A ladder of bounds on the lowest ¹Σg⁺, ³Σu⁺ and ¹Σu⁺ levels of Li₂He₂⁸⁺ (line with spacings R, 3R/2 and R, R = 1 bohr)

Two electrons move in the continuum around fixed nuclei: He(1), Li(1), Li(2) and He(2) lie on a line in that order, with spacings R, 3R/2 and R, where R = 1. In atomic units Ĥ = h₁ + h₂ + 1/r₁₂, with h = −∇²/2 − 2/r_He(1) − 3/r_Li(1) − 3/r_Li(2) − 2/r_He(2). Energies omit the nuclear repulsion, 2·6/1 + 9/1.5 + 2·6/2.5 + 4/3.5 ≈ 23.943. The point group is D∞h, of whose rotations about the z axis only multiples of 45° are used to sort the states. In each of the sectors ¹Σg⁺ (totally symmetric), ³Σu⁺ (transforming like z) and ¹Σu⁺, the levels are E₀ ≤ E₁ ≤ …, with each multiplet counted once. Enclose E₀.

Bounds are rounded outwards (lower ones and ρ down, upper ones up). Percentage gaps come from the printed numbers.

The simplest bound unites the centres. With the hydrogen-like g_A = −∇²/2 − 10/r_A, h = (1/5)g_He(1) + (3/10)g_Li(1) + (3/10)g_Li(2) + (1/5)g_He(2), so dropping the repulsion and filling each g's shells gives at least −100 for singlets (1s²) and −62.5 for triplets (1s 2s). The states of h below −2.62 are counted by the eigenvalues above 1 of its Birman–Schwinger kernel. Expanding that in 2024 Sturmians, with a bound on the rest, shows that eigenvalue number 24 is at most 0.979, so there are only 23: 5×σg + 4×σu + 3×πu + 2×πg + δg + δu. Gaussian orbitals |i⟩ approximate those, and 2×σg + 2×πu + 2×σu + πg more allow for correlation. Bounds on their residuals prove h ≥ Σ eᵢ|i⟩⟨i| − 2.62(1 − P), where P projects on all 33. These are the main ones used below, with their radius about the centre of charge, their mean inverse distance from each kind of centre (which shows where they sit) and their e:

orbital | √⟨r²⟩ | ⟨1/r_He(1)⟩ | ⟨1/r_Li(1)⟩ | e
1σg | 0.934 | 0.71 | 1.80 | −9.533
1σu | 1.03 | 0.77 | 1.85 | −9.102
2σg | 1.62 | 1.19 | 0.84 | −6.336
2σu | 1.77 | 1.27 | 0.90 | −5.912
3σg | 1.5 | 0.57 | 1.00 | −4.624

¹Σg⁺ has 7·8/2 (σg⊗σg) + 6·7/2 (σu⊗σu) + 5·6/2 (πu⊗πu) + 3·4/2 (πg⊗πg) + 1·2/2 (δg⊗δg) + 1·2/2 (δu⊗δu) = 72 configurations. ³Σu⁺ has 7·6 (σg⊗σu) + 5·3 (πu⊗πg) + 1·1 (δg⊗δu) = 58 configurations. ¹Σu⁺ has 7·6 (σg⊗σu) + 5·3 (πu⊗πg) + 1·1 (δg⊗δu) = 58 configurations. Without repulsion a configuration has its bare energy, the sum of its e. A state with an electron outside P is only known to lie above −9.533 − 2.62 = −12.153, a ceiling on every bound from these orbitals. Bazley's projection restores part of the repulsion: by Cauchy–Schwarz, 1/r₁₂ is at least the operator that is (Q r₁₂ Q)⁻¹ on a set Q of configurations and 0 elsewhere, so that replacement lowers every level.

Alone in Q, a configuration is lifted by 1/⟨r₁₂⟩, which is less than its true ⟨1/r₁₂⟩, while the others stay at their bare energies. The lowest few are:

sector | configuration | bare | ⟨r₁₂⟩ | bare + 1/⟨r₁₂⟩ | ⟨1/r₁₂⟩
¹Σg⁺ | (1σg)² | −9.533 − 9.533 = −19.066 | 1.171 | −18.21 | 1.26
¹Σg⁺ | (1σu)² | −9.102 − 9.102 = −18.204 | 1.268 | −17.42 | 1.27
¹Σg⁺ | 1σg 2σg | −9.533 − 6.336 = −15.869 | 1.635 | −15.26 | 0.916
¹Σg⁺ | 1σu 2σu | −9.102 − 5.912 = −15.014 | 1.779 | −14.45 | 0.922
³Σu⁺ | 1σg 1σu | −9.533 − 9.102 = −18.635 | 1.717 | −18.05 | 0.637
³Σu⁺ | 1σg 2σu | −9.533 − 5.912 = −15.445 | 1.836 | −14.90 | 0.685
³Σu⁺ | 1σu 2σg | −9.102 − 6.336 = −15.438 | 1.815 | −14.89 | 0.733
³Σu⁺ | 1σu 3σg | −9.102 − 4.624 = −13.726 | 1.701 | −13.14 | 0.696
¹Σu⁺ | 1σg 1σu | −9.533 − 9.102 = −18.635 | 0.7295 | −17.26 | 1.87
¹Σu⁺ | 1σg 2σu | −9.533 − 5.912 = −15.445 | 1.784 | −14.88 | 0.865
¹Σu⁺ | 1σu 2σg | −9.102 − 6.336 = −15.438 | 1.598 | −14.81 | 0.911
¹Σu⁺ | 1σu 3σg | −9.102 − 4.624 = −13.726 | 1.648 | −13.12 | 0.904

With Q made of all configurations of the lowest orbitals (31 s in all), each sector's first two levels are bounded as follows:

orbitals | size of Q in ¹Σg⁺ | E₀ ≥ | E₁ ≥ | size of Q in ³Σu⁺ | E₀ ≥ | E₁ ≥ | size of Q in ¹Σu⁺ | E₀ ≥ | E₁ ≥
1 | 1 | −18.213 | −18.204 | 0 | −18.635 | −15.445 | 0 | −18.635 | −15.445
2 | 2 | −18.211 | −17.094 | 1 | −18.053 | −15.445 | 1 | −17.265 | −15.445
3 | 4 | −18.190 | −17.082 | 2 | −18.033 | −15.445 | 2 | −17.264 | −15.445
4 | 6 | −18.189 | −17.047 | 4 | −18.028 | −14.989 | 4 | −17.224 | −15.003
7 | 10 | −18.183 | −17.006 | 6 | −18.027 | −14.982 | 6 | −17.181 | −14.991
11 | 18 | −18.178 | −16.983 | 13 | −18.020 | −14.967 | 13 | −17.160 | −14.977
23 | 36 | −18.175 | −16.969 | 27 | −18.018 | −14.963 | 27 | −17.144 | −14.974
27 | 51 | −18.166 | −16.947 | 39 | −18.016 | −14.960 | 39 | −17.119 | −14.971
33 | 72 | −18.160 | −16.886 | 58 | −18.013 | −14.953 | 58 | −17.052 | −14.964

For a normalized ψ of K symmetrized correlated Gaussians, λ = ⟨Ĥ⟩ is an upper bound and r = (Ĥ − λ)ψ is the residual. If λ < ρ ≤ E₁, then (Ĥ − E₀)(Ĥ − ρ) ≥ 0, which gives Temple's E₀ ≥ λ − ‖r‖²/(ρ − λ). Even with half its kinetic energy, h is certified to stay above −16.6. So with T the electrons' kinetic energy and any s > 0, Ĥ + c ≥ (T + s)/2 for c = 33.2 + s/2. Dividing the product by Ĥ + c discounts the residual's short wavelengths, and gives the weighted bound E₀ ≥ λ − μ(ρ + c)/(ρ − λ) for a certified μ ≥ 2⟨r|(T + s)⁻¹|r⟩. Both norms are rounded up far enough to cover the rounding of λ.

¹Σg⁺ has ρ = −16.886, s = 5 and c = 35.7:

K | λ | ‖r‖² | μ | Temple's bound | weighted bound | seconds
4 | −17.979 | 29.4 | 0.225 | −44.9 | −21.852 | 0.2
8 | −18.088 | 22.4 | 0.0970 | −36.8 | −19.607 | 0.4
16 | −18.126 | 14.0 | 0.0264 | −29.5 | −18.527 | 0.8
32 | −18.1370 | 6.31 | 0.00513 | −23.19 | −18.2142 | 1.8
64 | −18.13883 | 2.44 | 0.000544 | −20.09 | −18.14700 | 5.3
128 | −18.139015 | 0.993 | 4.45×10⁻⁵ | −18.932 | −18.139684 | 17
256 | −18.1390289 | 0.435 | 4.62×10⁻⁶ | −18.487 | −18.1390983 | 67

In the last row ρ − λ = 1.2530289, so the weighted bound subtracts 4.62×10⁻⁶·18.814/1.2530289 ≤ 0.0000694.

³Σu⁺ has ρ = −14.953, s = 10 and c = 38.2:

K | λ | ‖r‖² | μ | Temple's bound | weighted bound | seconds
4 | −17.898 | 29.4 | 0.173 | −27.89 | −19.264 | 0.2
8 | −17.976 | 20.3 | 0.0546 | −24.70 | −18.396 | 0.4
16 | −17.9984 | 9.52 | 0.0115 | −21.13 | −18.0862 | 0.8
32 | −18.0032 | 5.19 | 0.00192 | −19.71 | −18.0179 | 1.8
64 | −18.00397 | 1.98 | 0.000201 | −18.653 | −18.00551 | 4.9
128 | −18.004051 | 0.793 | 1.75×10⁻⁵ | −18.264 | −18.004185 | 17
256 | −18.0040577 | 0.333 | 1.80×10⁻⁶ | −18.114 | −18.0040715 | 68

In the last row ρ − λ = 3.0510577, so the weighted bound subtracts 1.80×10⁻⁶·23.247/3.0510577 ≤ 0.0000138.

¹Σu⁺ has ρ = −14.964, s = 10 and c = 38.2:

K | λ | ‖r‖² | μ | Temple's bound | weighted bound | seconds
4 | −16.777 | 26.3 | 0.188 | −31.3 | −19.187 | 0.2
8 | −16.864 | 19.0 | 0.0868 | −26.9 | −17.926 | 0.4
16 | −16.900 | 13.5 | 0.0254 | −23.88 | −17.205 | 0.7
32 | −16.9107 | 5.79 | 0.00468 | −19.89 | −16.9666 | 1.6
64 | −16.91253 | 2.79 | 0.000559 | −18.35 | −16.91920 | 5.1
128 | −16.912736 | 0.856 | 4.80×10⁻⁵ | −17.352 | −16.913309 | 17
256 | −16.9127528 | 0.389 | 5.54×10⁻⁶ | −17.113 | −16.9128189 | 66

In the last row ρ − λ = 1.9487528, so the weighted bound subtracts 5.54×10⁻⁶·23.236/1.9487528 ≤ 0.0000661.

Here are the lower bounds together. In brackets is each one's gap to the best upper bound, relative to the ionization energy (the ion's ground energy, from a separate trial function, less this level's upper bound: −9.532 + 18.139 = 8.607 for ¹Σg⁺, −9.532 + 18.004 = 8.472 for ³Σu⁺, −9.532 + 16.912 = 7.380 for ¹Σu⁺).

method | ¹Σg⁺ | ³Σu⁺ | ¹Σu⁺
united centres | −100 (951%) | −62.5 (525%) | −100 (1126%)
bare | −19.066 (11%) | −18.635 (7.4%) | −18.635 (23%)
Bazley, one configuration | −18.213 (0.86%) | −18.053 (0.58%) | −17.265 (4.8%)
Bazley, 33 orbitals | −18.160 (0.24%) | −18.013 (0.11%) | −17.052 (1.9%)
Temple | −18.487 (4.0%) | −18.114 (1.3%) | −17.113 (2.7%)
weighted | −18.1390983 (0.00081%) | −18.0040715 (0.00016%) | −16.9128189 (0.00090%)
E₀ ∈ | [−18.1390983, −18.1390289] | [−18.0040715, −18.0040577] | [−16.9128189, −16.9127528]

³Σu⁺ − ¹Σg⁺ is in [0.1349574, 0.1350406], and the first row whose bound on ³Σu⁺ proves that order is "Bazley, one configuration". ¹Σu⁺ − ¹Σg⁺ is in [1.2262100, 1.2263455], and the first row whose bound on ¹Σu⁺ proves that order is "Bazley, one configuration". Adding at least 23.942 for the centres puts ¹Σg⁺ above 5.802, at least 14.802 above separated ground-state Li²⁺ + Li²⁺ + He²⁺ + He²⁺ (−9/2 − 9/2 = −9). Adding at least 23.942 for the centres puts ³Σu⁺ above 5.937, at least 14.937 above separated ground-state Li²⁺ + Li²⁺ + He²⁺ + He²⁺. The lowest triplet is ³Σu⁺, as the same methods give ³Σg⁺ ≥ −15.243, ³Πu ≥ −14.015, ³Πg ≥ −13.627 and at least −12.439 in every other sector. The last trial functions have these means, which are not bounds (Σ runs over the electrons, and equivalent centres are averaged):

state | kinetic energy | r₁₂ | 1/r₁₂ | Σ1/r_He(1) | Σ1/r_Li(1)
¹Σg⁺ | 8.446 | 1.63 | 0.735 | 1.479 | 3.568
³Σu⁺ | 9.108 | 1.77 | 0.617 | 1.515 | 3.612
¹Σu⁺ | 7.706 | 0.861 | 1.569 | 1.534 | 3.342